Weighted clusters for the spin-1/2 J–Q model on the J₁–J₂ honeycomb lattice, J = (1, 0.4), Q = 1

Spins 1/2 sit on the infinite J₁–J₂ honeycomb lattice. Its 2D cell has two sites (A1, A2), and A2(−1,0) is A2 shifted by (−1,0) cells. Each cell's nine bonds form two symmetry classes:
class 1, J₁ = 1: A1–A2, A1–A2(−1,0), A1–A2(0,−1) (first neighbours, making a connected net)
class 2, J₂ = 0.4: A1–A1(1,0), A1–A1(0,1), A1–A1(1,−1), A2–A2(1,0), A2–A2(0,1), A2–A2(1,−1) (second neighbours, making separate nets)
H = Σ J Sᵢ·Sⱼ − Q Σ R counts each bond once, with Q = 1 and ħ = 1. Each cell has a term R on the rings A1–A1(1,−1)–A1(1,0)–A2, A1–A1(1,−1)–A2(1,−1)–A1(1,0), A1–A1(1,0)–A1(1,−1)–A2(0,−1), A1–A2(−1,0)–A2(−1,−1)–A2(0,−1), A1–A2(−1,0)–A2(−1,1)–A2 and A1–A2(0,−1)–A2(1,−1)–A2. On a ring 1–2–3–4, R = Π₁₂Π₃₄ + Π₁₄Π₂₃, with the singlet projector Πᵢⱼ = 1/4 − Sᵢ·Sⱼ. Bound the ground-state energy per site, e.

Bounds are rounded outwards (lower ones down, upper ones up), and a tiny safety margin can shift even round values. Unless stated otherwise, gaps and percentages come from the printed numbers.

Let c₁, c₂ be the means of ⟨S·S⟩ over each class and r that of ⟨R⟩ over the rings. Then e = 1.5 c₁ + 1.2 c₂ − 3r. One bond has S·S = −3/4, 1/4 at total spin 0, 1, with levels −0.75, 0.25 in class 1; −0.3, 0.1 in class 2. R lies between 0 and 3/2. Term by term, e ≥ −(3/2) × 0.75 − 3 × 0.3 − 3 × 1.5 = −6.5250.

Any state bounds e from above. These repeat a unit along the given cell vectors, perhaps with commuting or disjoint gates on top, so that interval arithmetic can evaluate them on the infinite lattice.
optimized unit | repeated by | e ≤
eight unentangled spins | (2,−2) (1,1) | −0.975 + 10⁻⁶
one 16-site cluster | (3,−2) (1,2) | −1.4316
one 16-site and one 8-site cluster joined by five 4-site gates | (4,−4) (1,2) | −1.4575

For Anderson's cluster bound, spread one cell's total couplings, 3 for c₁, 2.4 for c₂ and −6 for r, over the matching terms in a cluster, to make an operator W. Averaged over its symmetry copies, ⟨W⟩ = 2e in the ground state, so e ≥ λ/2 for its lowest eigenvalue λ. The weights can be tuned, and other terms added with weights that cancel over equivalent places, since neither changes that average. These are six of 50 clusters tried with tuned weights, each the best trade-off of bound and simplicity in its size range, except II, picked as a weaker contrast:
I, a square with two of its 16 neighbours: A1, A2, A2(1,−1), A1(1,−1), A1(1,0), A1(0,1)
II, a class-2 triangle with three of its 15 neighbours: A1, A1(1,0), A1(1,−1), A2, A2(0,−1), A2(1,−1)
III, A1 with seven of its nine neighbours: A1, A2, A2(−1,0), A2(0,−1), A1(1,0), A1(0,1), A1(1,−1), A1(−1,1)
IV, A1 with its nine neighbours and one further site: A1, A2, A2(−1,0), A2(0,−1), A1(−1,0), A1(0,−1), A2(−1,−1), A1(1,−1), A1(−1,1), A1(1,0), A1(0,1)
V, A1 with its nine neighbours and three further sites: A1, A2, A2(−1,0), A2(0,−1), A2(1,−1), A2(−1,1), A2(−1,−1), A1(1,0), A1(−1,0), A1(0,1), A1(0,−1), A1(1,−1), A1(−1,1)
VI, a class-1 bond with its twelve neighbours and two further sites: A1, A2, A1(1,0), A1(0,1), A2(−1,0), A2(0,−1), A1(1,1), A2(−1,−1), A1(1,−1), A1(−1,1), A2(1,−1), A2(−1,1), A1(−1,0), A1(0,−1), A2(1,0), A2(0,1)

The table has certified lower bounds on e, with the number of free weights in brackets. The gap is from a row's best bound to the best trial state's energy, relative to 1.0825, that state's depth below the infinite-temperature energy −0.375.
cluster | sites | bonds by class | equal weights | tuned weights | added pair terms | added four-site terms | gap | seconds
I | 6 | 5+6 | −3.5218 | −2.4675 (10) | −2.4637 (11) | −2.3061 (24) | 78% | <0.1
II | 6 | 6+6 | −2.9251 | none free | none free | none free | 136% | <0.1
III | 8 | 7+10 | −3.1340 | −2.1130 (9) | −2.1089 (11) | −1.9884 (44) | 49% | 0.2
IV | 11 | 11+17 | −2.5883 | −1.8744 (19) | −1.8643 (29) | not run | 38% | 0.7
V | 13 | 15+21 | −2.0750 | −1.8046 (9) | −1.7910 (13) | −1.7314 (160) | 25% | 36
VI | 16 | 19+28 | −2.0762 | −1.7742 (18) | −1.7560 (32) | not run | 28% | 29
On V, tuned weights close 44% of the gap from −2.0750, added pair terms 2.2% and added four-site terms 9.7%.

Number the sites of V from 1 to 13. Each row's terms share its weight evenly.
for | terms | equal weight | mean in a ground state of that W | tuned weight
c₁ | 1–2, 1–3, 1–4 | 0.6 | −0.301 | 3.2
c₁ | 2–8, 2–10, 3–9, 3–13, 4–11, 4–12 | 1.2 | −0.169 | 1.6
c₁ | 5–8, 5–12, 6–10, 6–13, 7–9, 7–11 | 1.2 | −0.056 | −1.8
c₂ | 1–8, 1–9, 1–10, 1–11, 1–12, 1–13 | 24/35 | −0.043 | 2.3
c₂ | 2–3, 2–4, 3–4 | 12/35 | 0.040 | 1.4
c₂ | 2–5, 2–6, 3–6, 3–7, 4–5, 4–7 | 24/35 | −0.305 | −1
c₂ | 8–10, 9–13, 11–12 | 12/35 | 0.014 | 0.9
c₂ | 8–12, 9–11, 10–13 | 12/35 | −0.630 | −1.2
r | 1–3–6–2, 1–3–7–4, 1–4–5–2 | −1 | 0.836 | −1
r | 1–8–12–4, 1–12–8–2, 9–11–1–3, 9–11–4–1, 13–1–2–10, 13–10–1–3 | −2 | 0.772 | −2.2
r | 1–12–5–8, 9–1–11–7, 13–1–10–6 | −1 | 0.174 | −1.5
r | 8–2–4–5, 9–7–4–3, 10–6–3–2, 11–7–3–4, 12–4–2–5, 13–3–2–6 | −2 | 0.355 | −1.3
Equal weights let r be 0.174 on 1–12–5–8 but 0.836 on the equivalent 1–3–6–2. Tuning gives these two terms the weights −0.50 and −0.33, and both means become 0.456 in a mixture of the tuned W's lowest states. For total Sᶻ = 1/2, 3/2, 5/2, 7/2, 9/2, W's lowest levels are −3.6100, −3.6066, −3.5295, −3.0692, −2.5719, and no other sector goes below the least of them. With these rounded weights, interval Cholesky factorization proves W ≥ −3.6101, so e ≥ −1.8051. The table's −1.8046 comes from a separate certificate, with the weights tuned to seven decimals.

That optimum still tells apart operators that the lattice makes equivalent. Added terms equalize the sets (a), (b) and (c) in turn, each the best of up to four tried, using three of the four further free weights.
set | added terms | mean just before its turn | weight
(a) | S·S on 5–6, 5–7, 6–7 | −0.096 | −0.348
(a) | S·S on 8–9, 10–11, 12–13 | −0.039 | 0.348
(b) | S·S on 2–7, 3–5, 4–6 | 0.043 | −0.415
(b) | S·S on 8–11, 8–13, 9–10, 9–12, 10–12, 11–13 | 0.083 | 0.415
(c) | S·S on 2–9, 2–11, 3–8, 3–12, 4–10, 4–13 | 0.064 | 0.159
(c) | S·S on 5–10, 5–11, 6–8, 6–9, 7–12, 7–13 | 0.036 | −0.159
The twelve earlier weights are now 2.791, 1.497, −1.288, 3.281, 0.803, −1.816, 1.091, −0.959, −1.158, −2.177, −0.991, −1.674. With this rounding, W ≥ −3.5892, so e ≥ −1.7946, a gain of 0.0105. With unrounded weights, the three steps bring 36%, 56% and 8% of the gain. The table's −1.7910 comes from a separate certificate, with all 13 free weights tuned to seven decimals.

The best lower bound is the table's entry for V with added four-site terms, whose certificate isn't printed. So −1.7314 ≤ e ≤ −1.4575, which is 0.4825 to 0.7564 below the unentangled state's −0.975. Diagonalizing 16 sites with periods (3,−2) (1,2) gives an uncertified −1.6278.
uncertified mean | optimum of cluster V | best trial state | difference × coefficient in e
c₁ | −0.1909 | −0.1907 | 0.0003
c₂ | −0.1095 | −0.0764 | 0.0397
r | 0.4378 | 0.3600 | 0.2334
The last column adds up to 0.2734, which differs from cluster V's gap of 0.2739 owing to rounding.

Retuning cluster V, without added terms, at other values of Q gives these bounds, beside its uncertified means:
Q | e ≥ | c₁ | c₂ | r
0.25 | −0.7823 | −0.20 | −0.11 | 0.45
0.5 | −1.1215 | −0.20 | −0.12 | 0.45
0.75 | −1.4626 | −0.20 | −0.12 | 0.46
1.25 | −2.1470 | −0.19 | −0.12 | 0.46
1.5 | −2.4897 | −0.19 | −0.12 | 0.46
2 | −3.1757 | −0.19 | −0.12 | 0.46
Used as a trial state at another Q, the original ground state has energy e + (−3r)(Q − 1), which can't be below that row's bound. Since e ≤ −1.4575, Q = 2 gives r ≤ (−3.1757 + 1.4575)/(−3) ≤ 0.573 and Q = 0.25 gives r ≥ (−0.7823 + 1.4575)/2.25 ≥ 0.300.